Certifying the spin gap of a C₁₁H₁₁ cation with one square in the Hubbard model

The neutral parent is C₁₁H₁₁, with the SMILES [CH2]C(=C)C=C1C(=C)C=C1C=C. Its 11 carbons, numbered in that order, have one π orbital each, and the 11 bonds are 1–2–3, 4–5–6–7, 8–9–10–11, 2–4, 5–9 and 6–8. The Hamiltonian is H = −t Σ hᵢⱼ + U Σ nᵢ↑nᵢ↓, where hᵢⱼ = Σσ (c†ᵢσ cⱼσ + h.c.) hops along a bond. Here t = 1 and U = 6, so energies are in units of t.

For 10 π electrons in this finite lattice model, E(S) is the lowest energy with total spin S. Which spin lies lowest, and by how much?

Bounds are rounded outwards (lower ones down, upper ones up). Gaps and ratios come from the rounded numbers.

The Hückel levels are ±2.394, ±1.743, ±1.282, ±0.648, ±0.408 and 0, so 10 free electrons close a shell below a gap of 0.408. Atom by atom, the frontier orbitals are (0.15, 0.06, 0.15, −0.28, −0.18, −0.17, −0.40, 0.52, 0.38, −0.18, −0.45) at −0.408 and (0.71, 0, −0.71, 0, 0, 0, 0, 0, 0, 0, 0) at 0. The table has the first four of the six possible spins.

S | multiplets | free electrons | E(S) ≤ (Lanczos vector)
0 | 60,984 | −12.95 | −5.7378
1 | 98,010 | −12.54 | −5.7662
2 | 45,375 | −11.49 | −5.4810
3 | 8,470 | −9.56 | −4.7695

The trial states suggest Δ = E(0) − E(1) ≈ 0.0284, but a positive lower bound on Δ needs a lower bound on E(0) above −5.7662. We minimize ⟨H⟩ over moments for which ⟨A†B⟩ is a positive semidefinite matrix, and verify the dual solution in interval arithmetic. The sector enters as ⟨A†Z⟩ = 0 for Z = Σnᵢ − 10 and the total Sᶻ − S and S⁺, which annihilate a multiplet's top state. Moments are averaged over the symmetry (1↔3). Rung 0 draws A and B from 1, cᵢσ, nᵢ, nᵢ↑nᵢ↓, cᵢ↑cᵢ↓ and the spins Sᵢ, and each later rung adds a family, all together with adjoints, spin-rotated images and i ↔ j.

rung | added | moments | seconds | E(0) ≥ | E(1) ≥ | Δ ≥ | Δ ≤
0 | – | 341 and 625 | 0.9 | −12.9501 | −12.5420 | −7.1839 | 6.8042
1 | nᵢ↓cᵢ↑ on the 11 atoms | 478 and 899 | 1.2 | −7.4518 | −7.3184 | −1.6856 | 1.5806
2 | Sᶻᵢcⱼ↑ + S⁻ᵢcⱼ↓ on the 11 bonds | 972 and 1927 | 6.4 | −6.6298 | −6.5384 | −0.8636 | 0.8006
3 | Sᶻᵢcₖ↑ + S⁻ᵢcₖ↓ on the 13 pairs i, k two bonds apart | 1888 and 3967 | 36 | −6.3750 | −6.3220 | −0.6088 | 0.5842
4 | Sᵢ×Sⱼ on the 11 bonds | 1934 and 4113 | 39 | −6.3748 | −6.3219 | −0.6086 | 0.5841

No rung proves Δ > 0: the last leaves 0.6370 between the bounds on E(0), which is 22 times the expected gap. The differences of each rung's two lower bounds, −0.1334, −0.0914, −0.0530 and −0.0529 from rung 1 on, are only estimates, and rungs 1, 2, 3 and 4 have the sign opposite to the trial states'.

Fixing Sᶻ = 0 alone could never prove this order, since the triplet has such a component too. At rung 2 the bound with no condition on the spin is −6.6318, against −6.6298 for S = 0.

Some uncertified moments at rung 4, beside the symmetry-averaged trial states', are:

moment | S = 0, optimum | S = 0, trial | S = 1, optimum | S = 1, trial
⟨Sᶻ₁⟩ | 0.000 | 0.000 | 0.289 | 0.342
⟨Sᶻ₂⟩ | 0.000 | 0.000 | −0.061 | −0.119
⟨Sᶻ₄⟩ | 0.000 | 0.000 | 0.057 | 0.089
⟨Sᶻ₅⟩ | 0.000 | 0.000 | 0.051 | 0.025
⟨Sᶻ₆⟩ | 0.000 | 0.000 | −0.019 | −0.062
⟨Sᶻ₇⟩ | 0.000 | 0.000 | 0.130 | 0.090
⟨Sᶻ₈⟩ | 0.000 | 0.000 | 0.136 | 0.302
⟨Sᶻ₉⟩ | 0.000 | 0.000 | 0.034 | −0.030
⟨h₁₂⟩ | 0.815 | 0.785 | 0.792 | 0.774
⟨h₂₄⟩ | 0.797 | 0.621 | 0.822 | 0.740
⟨h₄₅⟩ | 0.974 | 0.973 | 0.950 | 0.969
⟨h₅₆⟩ | 0.643 | 0.509 | 0.650 | 0.503
⟨h₅₉⟩ | 0.681 | 0.735 | 0.686 | 0.793
⟨h₆₇⟩ | 0.957 | 1.013 | 0.934 | 1.011
⟨h₆₈⟩ | 0.723 | 0.665 | 0.731 | 0.610
⟨h₈₉⟩ | 0.795 | 0.660 | 0.769 | 0.704
electrons per orbital at −0.648 | 1.367 | 1.449 | 1.327 | 1.395
electrons per orbital at −0.408 | 1.226 | 0.937 | 1.184 | 0.991
electrons per orbital at 0.000 | 0.932 | 1.000 | 0.967 | 1.000
electrons per orbital at 0.408 | 0.443 | 0.421 | 0.489 | 0.440

For other values of U the first rungs give these lower bounds on Δ.

U | E(1) ≤ | E(0) ≤ | difference | rung 1 | rung 2
1 | −10.629 | −10.813 | −0.184 | −0.465 | −0.289
2 | −9.101 | −9.135 | −0.034 | −0.817 | −0.430
4 | −7.002 | −6.973 | 0.029 | −1.383 | −0.715
8 | −5.002 | −4.978 | 0.024 | −1.837 | −0.924
16 | −3.691 | −3.688 | 0.003 | −1.988 | −0.932